Lower bounds from spin-reflection positivity for a C₁₁H₁₁ radical with one square in the Pariser–Parr–Pople model

The molecule is C₁₁H₁₁, with the SMILES [CH2]C=CC1=CC(C(=C)C=C)=C1. Its 11 carbons, numbered in that order, have one π orbital each, and the 11 bonds are 1–2–…–8, 9–10, 4–11, 6–11 and 7–9. The Hamiltonian is H = −t Σ hᵢⱼ + U Σ nᵢ↑nᵢ↓ + Σ Vᵢⱼ(nᵢ − 1)(nⱼ − 1), where hᵢⱼ = Σσ (c†ᵢσ cⱼσ + h.c.) hops along a bond. Here t = 2.4 eV and U = 11.26 eV. The geometry is idealized as flat, with bonds of 1.4 Å, regular rings, radial bonds from the rings and 120° angles in the chains; 1–2–3–4, 2–3–4–11, 5–6–7–9 and 6–7–9–10 are trans. The last sum has each pair of atoms once. At r Å apart, Vᵢⱼ is Ohno's form U/√(1 + (Ur/14.4)²) rounded to 0.01 eV, which at the shortest distances gives 7.59 eV at 1.40 Å, 6.11 eV at 1.98 Å and 5.25 eV at 2.425 Å.

E(M) is the lowest energy of this finite lattice model with 11 π electrons and Sᶻ = M, that is, with total spin at least M. We certify these energies and the spin gap.

Bounds are rounded outwards (lower ones down, upper ones up), unless marked ≈. Differences and percentages come from the printed numbers, and errors marked < are rounded up.

Atoms 1, 3, 5, 7, 10 and 11 form one sublattice, against five in the other, and we start from half the difference, M = 1/2. Exchange particles and holes for the down spins, with a sign on one sublattice. A state becomes a 462×462 matrix W, indexed by the occupations a of six up electrons and b of six down holes. H acts as L(W) = TW + WT + D∘W, where T is the spinless hopping, ∘ multiplies entries, and D(a, b) = ½Σᵢⱼ Vᵢⱼ(aᵢ − bᵢ)(aⱼ − bⱼ) with Vᵢᵢ = 11.26 eV. Moving one electron from atom 1 to 2 costs D = 11.26 − 7.59 = 3.67 eV. The matrix V has no eigenvalue below 1.71 eV, so the cross term −a·Vb is minus a Gram matrix.

Replacing a Hermitian W by |W| can't raise that term and changes no other, so some lowest state has W₀ ⪰ 0 (Lieb). If W ≻ 0 and L(W) ⪰ eW, then E(1/2) tr(W₀W) = tr(W₀L(W)) ≥ e tr(W₀W). This matrix form of Barta's bound needs only 462×462 factorizations for 213,444 amplitudes. The Hückel levels are ±5.625, ±4.189, ±3.221, ±1.756, ±0.845 and 0 eV. W = 1 has L(W) = 2T, so the lowest six give e ≈ 2×(−15.636) = −31.272 eV. The best determinant found gives −20.71189 eV and a converged Lanczos vector −22.17318 eV. Errors below are measured from the latter, as shares of the correlation energy between the two, 1.46129 eV.

The matrix exp(−βT) is a projected spin-density-wave state, and multiplying its entries by exp(−gD), a Jastrow factor, keeps it positive (β and g are in 1/eV). With tr W² = 1 and δ = 10⁻⁷ added to the diagonal, the largest e and the Rayleigh quotient bracket E(1/2) (a dash is below −100):

β | g = 0 | g = 0.02 | g = 0.05 | g = 0.07 | g = 0.1
0.3 | [−33, −20.0] | [−24.7, −19.8] | [−24.0, −19.2] | [−24.3, −18.7] | [−24.8, −17.9]
0.5 | [–, −20.8] | [−69, −21.1] | [−25.5, −21.22] | [−23.09, −21.1] | [−23.7, −20.7]
0.7 | [–, −20.6] | [–, −21.17] | [−38, −21.59] | [−25.3, −21.67] | [−23.7, −21.53]
1.5 | [–, −20.1] | [–, −20.8] | [−66, −21.55] | [−48, −21.82] | [−35, −21.95]
3 | [–, −19.9] | [–, −20.6] | [−84, −21.43] | [−63, −21.73] | [−50, −21.91]
10 | [–, −19.9] | [–, −20.6] | [–, −21.40] | [–, −21.70] | [–, −21.89]

The best lower bound here, at β = 0.5 and g = 0.07, errs by 63%, and the best upper bound, at β = 1.5 and g = 0.1, by 15%. The latter state's own lower bound is worse than that of W = 1. Lanczos vectors grown from W = 1 needn't be positive, so δ is tuned for their lower bounds.

steps | least eigenvalue of W | δ | E(1/2) ≥ | error | E(1/2) ≤ | error
4 | −0.03 | 0.1 | −26.25 | 279% | −18.314 | 264%
8 | −0.01 | 0.1 | −23.68 | 103% | −21.565 | 42%
12 | −0.01 | 0.3 | −26.41 | 290% | −22.052 | 8.3%
16 | −0.006 | 0.1 | −27.36 | 355% | −22.150 | 1.6%
24 | −3×10⁻⁴ | 0.01 | −25.67 | 239% | −22.17280 | 0.026%
32 | −2×10⁻⁵ | 10⁻⁴ | −22.33 | 11% | −22.17318 | <0.0007%

After 115 Lanczos steps, W's eigenvalues begin 0.891, 0.263, 0.185, 0.156 and 0.146, and four of the 462 are below 10⁻⁷. With δ = 10⁻⁹ it proves −22.17319 ≤ E(1/2) ≤ −22.17318 eV, in 4.7 s. Other sectors go the same way.

M | size of W | free electrons | E(M) ≥ | E(M) ≤ | E(M) − E(M − 1)
1/2 | 462 | −31.272 | −22.1732 | −22.1731 | –
3/2 | 330 | −29.582 | −20.8962 | −20.8961 | [1.2769, 1.2771]
5/2 | 165 | −26.070 | −18.4129 | −18.4128 | [2.4832, 2.4834]
7/2 | 55 | −19.628 | −13.7450 | −13.7449 | [4.6678, 4.6680]
9/2 | 11 | −11.250 | −7.8722 | −7.8721 | [5.8727, 5.8729]
11/2 | 1 | 0.000 | 0.0000 | 0.0000 | [7.8721, 7.8722]

So the ground state is a doublet, and the lowest state of higher spin is 1.2769 to 1.2771 eV above it, against 1.690 eV for free electrons.